Raising a lower bound with T1 and T2 operators, a few at a time: 6 electrons in 5 orbitals of the singlet N[C]O

The singlet CH₃NO (SMILES N[C]O). Bond lengths in Å: N–C 1.32; N–H5 1.00. We keep 6 electrons in 5 delocalized RHF/cc-pVDZ orbitals, named by their main parts, and freeze the other 18. Filled in the mean field: 1 = σ(N–H5), 2 = p(O) + π(N–C), 3 = p(O) − π(N–C). Empty: 4 = π*(N–C), 5 = σ*(N–H5).

Let a_p and b_p remove an up and a down electron from orbital p, and E_pq = a_p†a_q + b_p†b_q. Then H = Σ h_pq E_pq + ½ Σ (pq|rs) (E_pq E_rs − δ_qr E_ps) is defined by these rounded integrals, with h_pq = h_qp and (pq|rs) = (qp|rs) = (rs|pq). Any others are set to zero. That can drop small repulsion integrals. With that and the rounding, this H is only a model of the active space. Energies are in millihartree.
h11 = −3053, h22 = −2283, h33 = −2482, h44 = −1858, h55 = −1948, h15 = −338, h23 = 184, h24 = −82, h34 = 185
(11|11) = 782, (11|22) = 262, (11|33) = 466, (11|44) = 334, (11|55) = 682, (22|22) = 534, (22|33) = 390, (22|44) = 415, (22|55) = 248, (33|33) = 495, (33|44) = 393, (33|55) = 425, (44|44) = 553, (44|55) = 311, (55|55) = 666
(12|12) = 7, (13|13) = 36, (14|14) = 11, (15|15) = 165, (23|23) = 140, (24|24) = 71, (25|25) = 3, (34|34) = 69, (35|35) = 17, (45|45) = 6
(11|15) = 60, (11|23) = −130, (11|24) = 23, (11|34) = −110, (22|15) = 46, (22|23) = 118, (22|24) = 47, (22|34) = 58, (33|15) = 105, (33|23) = −58, (33|24) = 38, (33|34) = −62, (44|15) = 62, (44|23) = −15, (44|24) = −67, (44|34) = 27, (55|15) = 11, (55|23) = −113, (55|24) = 20, (55|34) = −96
(12|13) = −15, (12|14) = 8, (12|25) = 4, (12|35) = −9, (12|45) = 5, (13|14) = −19, (13|25) = −8, (13|35) = 20, (13|45) = −12, (14|25) = 5, (14|35) = −11, (14|45) = 7, (15|23) = −37, (15|24) = 13, (15|34) = −39, (23|24) = 38, (23|34) = 78, (24|34) = −11, (25|35) = −7, (25|45) = 4, (35|45) = −10

E₀ is the lowest energy of this finite-basis H for N↑ = 3 up and N↓ = 3 down electrons. Write u_p = a_p†a_p and d_p = b_p†b_p for the occupations. ⟨H⟩ is linear in the moments, the expectation values of normal-ordered products, which make up the reduced density matrices (RDMs). As H is real, we can take the state to be real, so that a product and its adjoint have the same moment. We also average every state over exchanging up and down, so that ⟨d1⟩ = ⟨u1⟩ and so on. Minimizing ⟨H⟩ over all values of the moments that meet a chosen set of necessary conditions is a semidefinite program, and gives a lower bound (the variational 2-RDM method, or bootstrap).

The N-representability conditions that we impose are:
- Sum rules: ⟨(N↑ − 3)X⟩ = ⟨(N↓ − 3)X⟩ = 0, where X is 1, a_p†a_q or b_p†b_q.
- The square O†O has ⟨O†O⟩ ≥ 0 for every real combination O of the operators in a chosen basis, so that their moment matrix ⟨A†B⟩ is positive semidefinite. It has a block for each way of changing N↑ and N↓, up to exchanging them: a†a (with b†b and 1), a†b, aa, ba, a†a†, a†b†, a and a†. Complete blocks give the P (pair), Q (hole pair) and G (particle–hole) conditions.

For a cubic operator O, the three-body terms cancel in the anticommutator {O†, O} = O†O + OO†, which we take as its square. So ⟨{O†, O}⟩ ≥ 0 is one more condition on the same moments (Erdahl). Cubic operators in the basis get blocks of their own, with entries ⟨{A†, B}⟩. The blocks are a†aa (with b†ba) and b†aa, which if complete give the T2 condition, and aaa and baa, which give T1. As in the T2′ condition, block a†aa can also take linear operators L′ and L″, through ⟨(O + L′)†(O + L′) + (O + L″)(O + L″)†⟩ ≥ 0. We still write this as ⟨{O†, O}⟩, counting L′ and L″ among O's terms and marking them, as in a1′ and a1″.

This H is small enough to diagonalize, so we do that first. To make a trial state, we take the main kets of the exact lowest state, and optimize and round their amplitudes. This trial state, which we don't normalize, gives an upper bound. In its kets, pq creates the singlet pair a_p†b_q† + a_q†b_p†, and pp creates a_p†b_p†.
ψ = 1000|11 22 33⟩ − 84|22 33 55⟩ − 60|11 22 44⟩ − 53|11 33 44⟩ − 19|11 24 33⟩ + 15|11 22 34⟩ − 14|11 23 44⟩ + 14|15 22 34⟩ − 11|13 22 45⟩ − 10|11 22 55⟩ + 6|22 44 55⟩ − 4|11 23 55⟩ + 4|12 33 45⟩ − 4|22 33 44⟩ + 4|33 44 55⟩ − 3|15 22 33⟩ − 3|15 22 44⟩ − 3|15 24 33⟩ − 2|15 23 44⟩ + |23 44 55⟩
Its energy is U ≈ −9744.570, and its correlation energy, counted from its first ket, is 26. The orbitals hold 1.98, 1.99, 1.99, 0.02 and 0.02 electrons. By the gap we mean U minus the lower bound, and by a gain or loss a rise or fall of the lower bound. We also use E₀ to judge our progress and decide when to stop.

We start with every linear and quadratic operator in the basis. The bound is then −9745.404.

At each step we look for single operators or small groups that would rule out the current minimizer, and shortlist them, mainly by cheap estimates that use ψ. We try each candidate by solving again, and keep the one that raises the bound most per operator. Those that we show or work through are picked afterwards: the winner, and a sample that favours large gains and violations. Choices are made before rounding, and ties or very near ties are broken arbitrarily. Gains, losses and computed bounds follow from the rounded gaps, so a very small gain or loss shows as zero. Moments, matrix entries, weights and other diagnostics are each rounded from unrounded values, so they can disagree in the last digits, or show as zero when small. Numbers are computed in floating point unless they are called proved. Proved bounds are rounded outwards, and the windows between them come from the printed numbers, as do percentages. By the minimizer we mean the optimal moments, taken near their analytic centre if they aren't unique.

In tables, O combines the new operators, and perhaps some already in the basis, so that its square has a negative average at the minimizer.

Step 1, showing only what we keep:
step | gap | add | O | ⟨{O†, O}⟩ | in ψ | gain
1 | 0.834 | b1†a3a1, b4†a5a1 | b4†a5a1 + 0.6 b1†a3a1 | −0.00083 | 0.000074 | 0.136

The dual solution is a certificate: it writes ⟨H⟩ as the bound plus nonnegative terms, such as weighted squares. A term's slack is its value in ψ, so the slacks add up to the gap and show where the bound, or ψ, falls short. In a tight certificate, an operator's square can therefore have a large weight only if the operator nearly annihilates ψ. A certificate's split into squares isn't unique, so squares that we quote in different places can come from different splits.

Step 2. The gap is 0.698. We try 13 candidates, and show 5.
Slack in each block or other part of the certificate, leaving out any that rounds to zero: a†a 0.45, a†b 0.07, ba 0.01, a†a† 0.07, a†b† 0.05, b†aa 0.05.
Gains from some candidates: a4†a5a1 and b4†b1a5 → 0.040; b1†a5a1, b3†a4a1 and b4†a5a4 → 0.059; b4†a4a3 → 0.023; b5†a5a3 → 0.001; b4a5a1 and b1a5a4 → 0.026.
A larger group can help where its members can't. So when progress is slow, we may also add many of a block's operators at once, and repeatedly drop those that the certificate needs least. Of the groups along the way that are small enough for one step (never over 14) and keep over 15% of the gain that the pruning starts with, we take the one that gains most per operator. Blocks that are hardly violated or lack fewer than four operators are left out. A dash means that the operators added gain too little to be worth pruning, or that pruning left no such group. In block a†aa the pruning starts from only 64 of the missing operators.
block | lowest eigenvalue if complete | missing operators | gain from all | group left by pruning | its gain | per operator
a†aa | −0.0018 | 185 | 0.672 | a4†a5a1, b4†b1a5 | 0.040 | 0.020
b†aa | −0.00078 | 48 | 0.610 | b1†a4a1, b1†a5a3, b2†a4a3, b2†a5a4, b3†a4a1, b3†a5a1, b3†a3a2, b3†a4a2, b3†a4a3, b3†a5a3, b3†a5a4, b4†a3a2, b4†a5a4, b5†a2a1 | 0.396 | 0.028
baa | −0.00070 | 50 | 0.524 | b1a2a1, b1a3a1, b5a4a1, b4a5a1, b2a3a2, b3a3a2, b4a3a2, b4a4a2, b5a5a2, b4a4a3, b5a5a3, b1a5a4 | 0.361 | 0.030
We keep b1a2a1, b1a3a1, b5a4a1, b4a5a1, b2a3a2, b3a3a2, b4a3a2, b4a4a2, b5a5a2, b4a4a3, b5a5a3 and b1a5a4.

Steps 3 and 4, showing only what we keep:
step | gap | add | O | ⟨{O†, O}⟩ | in ψ | gain
3 | 0.337 | b5a5a4 | b5a4a1 + 0.9 b4a5a1 − 0.5 b5a5a3 + 0.4 b5a5a2 − 0.02 b1a2a1 − 0.01 b5a5a4 | −0.000084 | 0.00040 | 0.027
4 | 0.310 | b5a3a1 | b4a4a3 − 0.8 b5a3a1 − 0.2 b4a4a2 − 0.05 b2a3a2 − 0.01 b5a5a4 | −0.00020 | 0.00029 | 0.012

Step 5. The gap is 0.298. We try 25 candidates, and show 5.
Terms with most slack, taking at most one from each block: the square of a1†a5 + b1†b5 − 0.23 a3†a4 − 0.23 b3†b4 + … with weight 437 has 0.07; the square of b4a5a1 + 0.72 b1a5a4 + 0.39 b4a4a3 + 0.34 b5a5a2 + … with weight 153 has 0.035.
Gains from some candidates: b1†a5a1, b2†a4a1 and b3†a4a1 → 0.011; b2a5a1 → 0.004; b3a5a1 → 0.009; b2a4a2 and b2a4a3 → 0.008; b1a5a3 → 0.009.
We again add many operators at once and prune them. In block a†aa the pruning starts from only 64 of the missing operators.
block | lowest eigenvalue if complete | missing operators | gain from all | group left by pruning | its gain | per operator
a†aa | −0.0019 | 185 | 0.272 | u1a3, u1a4, a1†a5a2, a1†a5a3, b1†b5a2, d1a3, b1†b5a3, d1a4, b3†b5a1, d3a4, b3†b1a5, b5†b4a5, a4′ | 0.026 | 0.0020
b†aa | −0.00066 | 48 | 0.211 | b1†a5a1, b1†a5a3, b2†a4a1, b2†a5a1, b2†a5a3, b2†a5a4, b3†a4a1, b3†a5a1, b3†a5a2, b3†a5a3, b3†a5a4, b4†a5a4, b5†a5a4 | 0.102 | 0.0078
baa | −0.00051 | 36 | 0.124 | b1a4a1, b2a5a1, b3a5a1 | 0.033 | 0.011
We keep b1a4a1, b2a5a1 and b3a5a1.

Step 6. The gap is 0.265. We try 40 candidates, and show 6.
Slack by part: a†a 0.114, a†b 0.007, ba 0.012, a†a† 0.021, a†b† 0.042, b†aa 0.002, baa 0.067.
Gains from some candidates: b1†a2a1, b2†a3a2 and b5†a4a1 → 0.005; b1†a4a1 and b3†a5a1 → 0.008; b2a4a2 and b3a4a2 → 0.007; b2a4a2 and b2a4a3 → 0.006; b3a4a2 → 0.006; b2a4a3 → 0.005.
We again add many operators at once and prune them. In block a†aa the pruning starts from only 64 of the missing operators.
block | lowest eigenvalue if complete | missing operators | gain from all | group left by pruning | its gain | per operator
a†aa | −0.0015 | 185 | 0.239 | u1a2, u1a4, a1†a5a2, a1†a5a3, u3a4, d1a4, b2†b3a4, b3†b5a1, d3a2, d3a3, d3a4, b4†b2a2, a2″, a4″ | 0.027 | 0.0019
b†aa | −0.00055 | 48 | 0.179 | b1†a5a1, b2†a4a1, b2†a5a3, b2†a5a4, b3†a4a1, b3†a5a2, b3†a5a3, b3†a5a4, b4†a5a4 | 0.076 | 0.0084
baa | −0.00035 | 33 | 0.091 | b5a2a1, b2a3a1, b3a3a1, b4a3a1, b5a5a1, b1a5a2, b1a5a3 | 0.036 | 0.0051
We keep b1†a5a1, b2†a4a1, b2†a5a3, b2†a5a4, b3†a4a1, b3†a5a2, b3†a5a3, b3†a5a4 and b4†a5a4.

Step 7. The gap is 0.189. We try 31 candidates, and show 5.
Slack by part: a†a 0.092, a†b 0.004, ba 0.012, a†a† 0.008, a†b† 0.031, b†aa 0.009, baa 0.033.
Terms with most slack: the square of a1†a5 + b1†b5 − 0.32 a3†a4 − 0.32 b3†b4 + … with weight 365 has 0.069; the square of b4a5a1 − 0.78 b4a4a2 − 0.68 b4a4a3 − 0.65 b3a5a1 + … with weight 211 has 0.016.
add | O | ⟨{O†, O}⟩ | in ψ | gain
b1†a4a3 | (no short one found with round coefficients and a sizeable violation) | – | – | 0.008
b2†a5a2 | b1†a5a1 − 0.7 b2†a5a2 − 0.2 b2†a4a1 + 0.1 b3†a4a1 + 0.01 b2†a5a4 | −0.00023 | 0.00013 | 0.003
b5a2a1 | b5a3a1 + 0.6 b3a5a1 − 0.5 b5a2a1 − 0.3 b5a4a1 + 0.1 b1a4a1 + 0.01 b1a3a1 | −0.00011 | 0.000094 | 0.008
b1a5a1, b3a5a3 | b1a5a1 − 0.1 b3a5a3 | −0.000062 | 0.000039 | 0.006
b1a5a2 | b1a5a4 − 0.3 b1a5a2 + 0.24 b5a5a3 − 0.2 b2a5a1 − 0.01 b1a3a1 | −0.000048 | 0.00010 | 0.003
We keep b1†a4a3, which takes two electrons from p(O) − π(N–C) and π*(N–C) and puts one into σ(N–H5). Since b1†a4a3 puts an electron into the nearly full σ(N–H5), and its adjoint puts an electron into the nearly full p(O) − π(N–C), both nearly annihilate ψ, and its square averages to only 0.0002 there. The new certificate has b1†a4a3 in the square of b4†a5a4 + 0.54 b1†a5a1 + 0.35 b3†a4a1 + 0.22 b1†a4a3 + …, with weight 361.

Step 8. The gap is 0.181. We try 31 candidates, and show 3.
The minimizer has ⟨u4d5⟩ = 0.0014 (0.0009 in ψ). For A = b4†a5a1, B = b1†a3a1, C = b1†a2a1 and D = b2†a3a2,
⟨{A†, A}⟩ = ⟨u4⟩ + ⟨u1u5⟩ − ⟨u1d4⟩ − ⟨u4d5⟩ = 0.000060
⟨{A†, B}⟩ = −⟨a1†b5†b3a4⟩ = −0.000171, ⟨{B†, B}⟩ = ⟨u1⟩ + ⟨u1u3⟩ − ⟨u1d1⟩ − ⟨u1d3⟩ = 0.00049
⟨{A†, C}⟩ = −⟨a1†b5†b2a4⟩ = 0.00006, ⟨{B†, C}⟩ = ⟨u1a2†a3⟩ − ⟨d1a2†a3⟩ = 0.00030, ⟨{C†, C}⟩ = ⟨u1⟩ + ⟨u1u2⟩ − ⟨u1d1⟩ − ⟨u1d2⟩ = 0.00095
⟨{A†, D}⟩ = 0, ⟨{B†, D}⟩ = −⟨a1†b2†b1a2⟩ = 0.00015, ⟨{C†, D}⟩ = ⟨a1†b2†b1a3⟩ = −0.00023, ⟨{D†, D}⟩ = ⟨u2⟩ + ⟨u2u3⟩ − ⟨u2d2⟩ − ⟨u2d3⟩ = 0.00046
So O = A + 0.6B − 0.3C − 0.3D has ⟨{O†, O}⟩ = −0.000081, against 0.000086 in ψ.
Adding b1†a2a1 and b2†a3a2 gains 0.005, and separately they gain 0.004 and 0.000.
Other candidates:
add | O | ⟨{O†, O}⟩ | in ψ | gain
b2†a5a2 | b1†a5a1 − 0.7 b2†a5a2 − 0.2 b2†a4a1 + 0.1 b3†a4a1 + 0.01 b2†a5a4 | −0.00021 | 0.00013 | 0.004
b5a2a1 | b5a3a1 − 0.6 b5a4a1 − 0.5 b5a2a1 + 0.5 b3a5a1 + 0.2 b5a5a3 + 0.1 b1a4a1 | −0.00012 | 0.00013 | 0.008
We keep b5a2a1, which takes three electrons from σ(N–H5), p(O) + π(N–C) and σ*(N–H5). Since b5a2a1 takes an electron from the nearly empty σ*(N–H5), and its adjoint puts an electron into the nearly full p(O) + π(N–C), both nearly annihilate ψ, and its square averages to only 0.0010 there. The new certificate has b5a2a1 in the square of b4a4a3 − 0.97 b5a3a1 + 0.73 b4a4a2 + 0.42 b5a2a1 + 0.34 b4a3a2 + …, with weight 81, and its cross terms with b5a2a1 supply −23 of the coefficient −48 of ⟨a1†b5†b4a3⟩ in ⟨H⟩.

Step 9. The gap is 0.173. We try 31 candidates, and show 5.
For A = b1a5a1, B = b5a5a1 and C = b3a5a3,
⟨{A†, A}⟩ = 1 − 2⟨u1⟩ − ⟨u5⟩ + ⟨u1u5⟩ + ⟨u1d1⟩ + ⟨u1d5⟩ = 0.000067
⟨{A†, B}⟩ = −⟨a1†a5⟩ + ⟨d1a1†a5⟩ + ⟨d5a1†a5⟩ = 0.00005, ⟨{B†, B}⟩ = 1 − ⟨u1⟩ − 2⟨u5⟩ + ⟨u1u5⟩ + ⟨u1d5⟩ + ⟨u5d5⟩ = 0.00008
⟨{A†, C}⟩ = ⟨a1†b1†b3a3⟩ = 0.00111, ⟨{B†, C}⟩ = ⟨a1†b5†b3a3⟩ = 0.0000, ⟨{C†, C}⟩ = 1 − 2⟨u3⟩ − ⟨u5⟩ + ⟨u3u5⟩ + ⟨u3d3⟩ + ⟨u3d5⟩ = 0.0106
So O = A − 0.4B − 0.1C has ⟨{O†, O}⟩ = −0.000076, against 0.000061 in ψ.
Adding b1a5a1, b5a5a1 and b3a5a3 gains 0.008, though none of them helps alone.
Other candidates:
add | O | ⟨{O†, O}⟩ | in ψ | gain
b1†a5a3, b3†a5a1 | b3†a5a1 + 0.1 b1†a5a3 | −0.000040 | 0.000042 | 0.005
b2†a5a2 | b1†a5a1 − 0.8 b2†a5a2 − 0.2 b2†a4a1 + 0.15 b3†a4a1 + 0.13 b3†a5a2 + 0.01 b2†a5a4 | −0.00010 | 0.00011 | 0.003
b4†a5a2 | (no short one found with round coefficients and a sizeable violation) | – | – | 0.007
b5†a5a1 | b1†a5a1 − 0.9 b4†a5a4 + 0.8 b5†a5a1 − 0.02 b2†a5a4 + 0.02 b3†a5a4 | −0.000074 | 0.00010 | 0.006
We keep b4†a5a2, which takes two electrons from p(O) + π(N–C) and σ*(N–H5) and puts one into π*(N–C).

Step 10. The gap is 0.166. We try 32 candidates, and show 2.
add | O | ⟨{O†, O}⟩ | in ψ | gain
b2†a5a2 | b1†a5a1 − 0.8 b2†a5a2 − 0.2 b2†a4a1 + 0.15 b3†a4a1 + 0.1 b3†a5a2 + 0.015 b2†a5a4 | −0.000088 | 0.000086 | 0.003
b5†a5a1 | b1†a5a1 − 0.9 b4†a5a4 + 0.9 b5†a5a1 − 0.1 b4†a5a2 − 0.02 b2†a5a4 + 0.02 b3†a5a4 | −0.00010 | 0.00015 | 0.007
We keep b5†a5a1, which takes two electrons from σ(N–H5) and σ*(N–H5) and puts one into σ*(N–H5).

Step 11. The gap is 0.159. We try 31 candidates, and show 4.
For A = b1a5a1 and B = b3a5a3,
⟨{A†, A}⟩ = 1 − 2⟨u1⟩ − ⟨u5⟩ + ⟨u1u5⟩ + ⟨u1d1⟩ + ⟨u1d5⟩ = 0.000055
⟨{A†, B}⟩ = ⟨a1†b1†b3a3⟩ = 0.00109, ⟨{B†, B}⟩ = 1 − 2⟨u3⟩ − ⟨u5⟩ + ⟨u3u5⟩ + ⟨u3d3⟩ + ⟨u3d5⟩ = 0.0106
So O = A − 0.1B has ⟨{O†, O}⟩ = −0.000057, against 0.000039 in ψ.
Adding b1a5a1 and b3a5a3 gains 0.005, though neither helps alone.
Other candidates:
add | O | ⟨{O†, O}⟩ | in ψ | gain
b2†a5a2 | b1†a5a1 − 0.9 b2†a5a2 − 0.2 b2†a4a1 + 0.1 b3†a4a1 + 0.1 b3†a5a2 + 0.02 b2†a5a4 | −0.00017 | 0.00011 | 0.005
b3†a3a1 | b1†a5a1 + 0.8 b5†a5a1 − 0.7 b3†a5a3 − 0.5 b3†a3a1 + 0.34 b3†a4a1 − 0.2 b3†a5a2 | −0.000094 | 0.00015 | 0.005
b4†a5a3 | (no short one found with round coefficients and a sizeable violation) | – | – | 0.007
We keep b4†a5a3, which takes two electrons from p(O) − π(N–C) and σ*(N–H5) and puts one into π*(N–C).

Step 12. The gap is 0.152. We try 27 candidates, and show 3.
The minimizer has ⟨u2u5⟩ = 0.00780 (0.00808 in ψ). For A = b1†a5a1, B = b2†a5a2, C = b3†a4a1 and D = b2†a4a1,
⟨{A†, A}⟩ = ⟨u1⟩ + ⟨u1u5⟩ − ⟨u1d1⟩ − ⟨u1d5⟩ = 0.000291
⟨{A†, B}⟩ = −⟨a1†b2†b1a2⟩ = 0.000069, ⟨{B†, B}⟩ = ⟨u2⟩ + ⟨u2u5⟩ − ⟨u2d2⟩ − ⟨u2d5⟩ = 0.00068
⟨{A†, C}⟩ = −⟨a1†b4†b5a3⟩ = −0.00160, ⟨{B†, C}⟩ = 0, ⟨{C†, C}⟩ = ⟨u3⟩ + ⟨u1u4⟩ − ⟨u1d3⟩ − ⟨u3d4⟩ = 0.0104
⟨{A†, D}⟩ = −⟨a1†b4†b5a2⟩ = 0.00077, ⟨{B†, D}⟩ = ⟨a1†a4†a5a2⟩ = −0.00150, ⟨{C†, D}⟩ = ⟨a2†a3⟩ − ⟨d1a2†a3⟩ − ⟨d4a2†a3⟩ = −0.0015, ⟨{D†, D}⟩ = ⟨u2⟩ + ⟨u1u4⟩ − ⟨u1d2⟩ − ⟨u2d4⟩ = 0.0100
So O = A − 0.3B + 0.14C − 0.1D has ⟨{O†, O}⟩ = −0.000035, against 0.000047 in ψ.
Adding b2†a5a2 gains 0.003.
Other candidates:
add | O | ⟨{O†, O}⟩ | in ψ | gain
b1a5a1, b2a5a3, b3a5a3 | b1a5a1 − 0.1 b3a5a3 + 0.03 b2a5a3 | −0.000049 | 0.000027 | 0.003
b1a5a3 | (no short one found with round coefficients and a sizeable violation) | – | – | 0.005
We keep b1a5a3, which takes three electrons from σ(N–H5), p(O) − π(N–C) and σ*(N–H5). The new certificate has b1a5a3 in the square of b4a4a2 + b4a4a3 − b5a4a1 + 0.41 b1a5a3 + 0.16 b5a5a3 + …, with weight 148, and its cross terms with b1a5a3 supply 20 of the coefficient 44 of ⟨d5a1†a5⟩ in ⟨H⟩.

Step 13. The gap is 0.147. We try 26 candidates, and show 3.
For A = b3†a5a1, B = b2†a5a1 and C = b1†a5a3,
⟨{A†, A}⟩ = ⟨u3⟩ + ⟨u1u5⟩ − ⟨u1d3⟩ − ⟨u3d5⟩ = 0.000051
⟨{A†, B}⟩ = ⟨a2†a3⟩ − ⟨d1a2†a3⟩ − ⟨d5a2†a3⟩ = 0.00001, ⟨{B†, B}⟩ = ⟨u2⟩ + ⟨u1u5⟩ − ⟨u1d2⟩ − ⟨u2d5⟩ = 0.0001
⟨{A†, C}⟩ = −⟨a1†b1†b3a3⟩ = −0.00106, ⟨{B†, C}⟩ = −⟨a1†b1†b3a2⟩ = 0.0003, ⟨{C†, C}⟩ = ⟨u1⟩ − ⟨u1d3⟩ − ⟨u1d5⟩ + ⟨u3u5⟩ = 0.0110
So O = A − 0.3B + 0.1C has ⟨{O†, O}⟩ = −0.000066, against 0.000030 in ψ.
Adding b1†a5a3, b2†a5a1 and b3†a5a1 gains 0.009, and separately they gain 0.000, 0.000 and 0.000.
Other candidates:
add | O | ⟨{O†, O}⟩ | in ψ | gain
b2†a5a2 | b1†a5a1 − 0.7 b2†a5a2 − 0.2 b2†a4a1 + 0.13 b3†a4a1 + 0.01 b2†a5a4 | −0.00014 | 0.00013 | 0.003
b1a5a2 | (no short one found with round coefficients and a sizeable violation) | – | – | 0.006
We keep b1a5a2, which takes three electrons from σ(N–H5), p(O) + π(N–C) and σ*(N–H5). The new certificate has b1a5a2 in the square of b5a4a1 + 0.61 b4a4a2 − 0.37 b4a5a1 − 0.37 b5a5a3 + 0.22 b1a5a2 + …, with weight 232, and its cross terms with b1a5a2 supply −37 of the coefficient −148 of ⟨a1†b2†b3a5⟩ in ⟨H⟩.

Step 14. The gap is 0.141. We try 21 candidates, and show 3.
For A = b1†a5a1, B = b2†a5a2, C = b3†a4a1 and D = b2†a4a1,
⟨{A†, A}⟩ = ⟨u1⟩ + ⟨u1u5⟩ − ⟨u1d1⟩ − ⟨u1d5⟩ = 0.000289
⟨{A†, B}⟩ = −⟨a1†b2†b1a2⟩ = 0.000075, ⟨{B†, B}⟩ = ⟨u2⟩ + ⟨u2u5⟩ − ⟨u2d2⟩ − ⟨u2d5⟩ = 0.00067
⟨{A†, C}⟩ = −⟨a1†b4†b5a3⟩ = −0.00160, ⟨{B†, C}⟩ = 0, ⟨{C†, C}⟩ = ⟨u3⟩ + ⟨u1u4⟩ − ⟨u1d3⟩ − ⟨u3d4⟩ = 0.0104
⟨{A†, D}⟩ = −⟨a1†b4†b5a2⟩ = 0.00076, ⟨{B†, D}⟩ = ⟨a1†a4†a5a2⟩ = −0.00151, ⟨{C†, D}⟩ = ⟨a2†a3⟩ − ⟨d1a2†a3⟩ − ⟨d4a2†a3⟩ = −0.0015, ⟨{D†, D}⟩ = ⟨u2⟩ + ⟨u1u4⟩ − ⟨u1d2⟩ − ⟨u2d4⟩ = 0.0100
So O = A − 0.3B + 0.14C − 0.1D has ⟨{O†, O}⟩ = −0.000040, against 0.000047 in ψ.
Adding b2†a5a2 gains 0.005.
Other candidates:
add | O | ⟨{O†, O}⟩ | in ψ | gain
b1†a2a1, b1†a5a3, b3†a5a1 | b3†a5a1 − 0.3 b1†a3a1 + 0.1 b1†a2a1 + 0.1 b1†a5a3 | −0.000089 | 0.000061 | 0.006
b1a5a1, b2a5a3, b3a5a3 | b1a5a1 − 0.1 b3a5a3 + 0.03 b2a5a3 | −0.000044 | 0.000027 | 0.003
We keep b2†a5a2, which takes two electrons from p(O) + π(N–C) and σ*(N–H5) and puts one into p(O) + π(N–C).

Step 15. The gap is 0.136. We try 25 candidates, and show 4.
Slack by part: a†a 0.055, a†b 0.016, ba 0.007, a†a† 0.005, a†b† 0.021, b†aa 0.012, baa 0.020.
add | O | ⟨{O†, O}⟩ | in ψ | gain
b1†a5a3, b3†a5a1 | b3†a5a1 + 0.1 b1†a5a3 | −0.000041 | 0.000042 | 0.005
b4†a3a1 | (no short one found with round coefficients and a sizeable violation) | – | – | 0.005
b1a5a1, b2a5a3, b3a5a3 | b1a5a1 − 0.1 b3a5a3 + 0.03 b2a5a3 | −0.000049 | 0.000027 | 0.004
b1a5a1, b3a5a3 | b1a5a1 − 0.1 b3a5a3 | −0.000040 | 0.000039 | 0.002
We keep b4†a3a1, which takes two electrons from σ(N–H5) and p(O) − π(N–C) and puts one into π*(N–C).

Step 16. The gap is 0.131. We try 41 candidates, and show 6.
Terms with most slack: the square of a1†a5 + b1†b5 − 0.42 a3†a4 − 0.5 + … with weight 302 has 0.054; the square of a3†b5 − 0.23 a2†b5 − 0.15 a1†b4 + 0.06 a2†b1 + … with weight 342 has 0.018.
Gains from some candidates: b1†a5a3, b2†a5a1 and b3†a5a1 → 0.009; b3†a3a1, b4†a2a1 and b5†a3a2 → 0.005; b4†a4a1 → 0.003; b5†a4a2 and b5†a4a3 → 0.007; b4a4a1 and b5a5a1 → 0.001; b1a5a1, b2a5a3 and b3a5a3 → 0.004.
We again add many operators at once and prune them. In block a†aa the pruning starts from only 64 of the missing operators.
block | lowest eigenvalue if complete | missing operators | gain from all | group left by pruning | its gain | per operator
a†aa | −0.00042 | 185 | 0.105 | – | – | –
b†aa | −0.00018 | 33 | 0.047 | b1†a5a2, b2†a5a1, b3†a5a1, b5†a3a1 | 0.017 | 0.0043
baa | −0.00017 | 30 | 0.035 | b3a2a1, b2a3a1, b3a3a1, b4a3a1, b4a4a1, b5a5a1 | 0.016 | 0.0027
We keep b1†a5a2, b2†a5a1, b3†a5a1 and b5†a3a1.

Step 17. The gap is 0.114. We try 23 candidates, and show 1.
add | O | ⟨{O†, O}⟩ | in ψ | gain
b1†a5a3 | (no short one found with round coefficients and a sizeable violation) | – | – | 0.005
We keep b1†a5a3, which takes two electrons from p(O) − π(N–C) and σ*(N–H5) and puts one into σ(N–H5). The new certificate has b1†a5a3 in the square of b3†a5a1 − 0.4 b2†a5a1 + 0.05 b1†a5a3 − 0.04 b1†a5a2 + …, with weight 571.

Steps 18 to 22, showing only what we keep:
step | gap | add | O | ⟨{O†, O}⟩ | in ψ | gain
18 | 0.109 | b5†a4a3 | (no short one found with round coefficients and a sizeable violation) | – | – | 0.005
19 | 0.104 | b1†a4a1, b5†a2a1 | (no short one found with round coefficients and a sizeable violation) | – | – | 0.005
20 | 0.099 | b1†a5a4 | (no short one found with round coefficients and a sizeable violation) | – | – | 0.001
21 | 0.098 | b5†a4a1 | (no short one found with round coefficients and a sizeable violation) | – | – | 0.001
22 | 0.097 | b2a4a2, b3a4a3 | (no short one found with round coefficients and a sizeable violation) | – | – | 0.003

At steps 4, 19 and 22 we also tried adding many operators at once and pruning them, but got no better small group. With 49 operators added, the bound is −9744.664 and the gap is 0.094. We stop here to keep the program small.

Gains from completing one block: a†aa → 0.068; b†aa → 0.010; aaa → 0.000; baa → 0.002.
Completing every cubic block would leave a gap of 0.026.

To see which of the first 18 choices still matter, we take each out of the final basis in turn:
operators | gain when added | loss if removed now
b1†a3a1, b4†a5a1 | 0.136 | 0.002
b1a2a1, b1a3a1, b5a4a1, b4a5a1, b2a3a2, b3a3a2, b4a3a2, b4a4a2, b5a5a2, b4a4a3, b5a5a3, b1a5a4 | 0.361 | 0.083
b5a5a4 | 0.027 | 0.002
b5a3a1 | 0.012 | 0.009
b1a4a1, b2a5a1, b3a5a1 | 0.033 | 0.007
b1†a5a1, b2†a4a1, b2†a5a3, b2†a5a4, b3†a4a1, b3†a5a2, b3†a5a3, b3†a5a4, b4†a5a4 | 0.076 | 0.083
b1†a4a3 | 0.008 | 0.000
b5a2a1 | 0.008 | 0.008
b4†a5a2 | 0.007 | 0.005
b5†a5a1 | 0.007 | 0.012
b4†a5a3 | 0.007 | 0.006
b1a5a3 | 0.005 | 0.008
b1a5a2 | 0.006 | 0.007
b2†a5a2 | 0.005 | 0.007
b4†a3a1 | 0.005 | 0.008
b1†a5a2, b2†a5a1, b3†a5a1, b5†a3a1 | 0.017 | 0.028
b1†a5a3 | 0.005 | 0.007
b5†a4a3 | 0.005 | 0.001

The sum-of-squares certificate for the conditions that we chose, rounded to rational numbers and verified in exact arithmetic, proves E₀ ≥ −9744.665. These are some of its main squares:
weight | operator | slack
455 | a1†a5 + 0.85 b1†b5 − 0.25 a3†a4 − 0.36 + … | 0.051
404 | b4a4a2 − 0.35 b5a3a1 − 0.33 b3a5a1 + 0.23 b5a2a1 + … | 0.004
368 | b4a4a3 − 0.34 b5a4a1 + 0.17 b1a5a3 + 0.13 b4a3a2 + … | 0.002
333 | b4†a5a4 + 0.24 b3†a4a1 − 0.2 b3†a5a3 − 0.19 b2†a5a2 + … | 0.004
172 | b3†a5a3 + 0.63 b2†a5a2 − 0.34 b2†a5a3 − 0.32 b3†a4a1 + … | 0.001
116 | b5a4a1 − 0.44 b5a5a3 − 0.23 b1a5a3 + 0.15 b1a5a2 + … | 0.001

With the trial state, we have proved −9744.665 ≤ E₀ ≤ −9744.570, a window of 0.095, or 0.37% of ψ's correlation energy. Our earlier diagonalization gave E₀ ≈ −9744.592, so the lower bound is off by 0.073 and the upper by 0.022.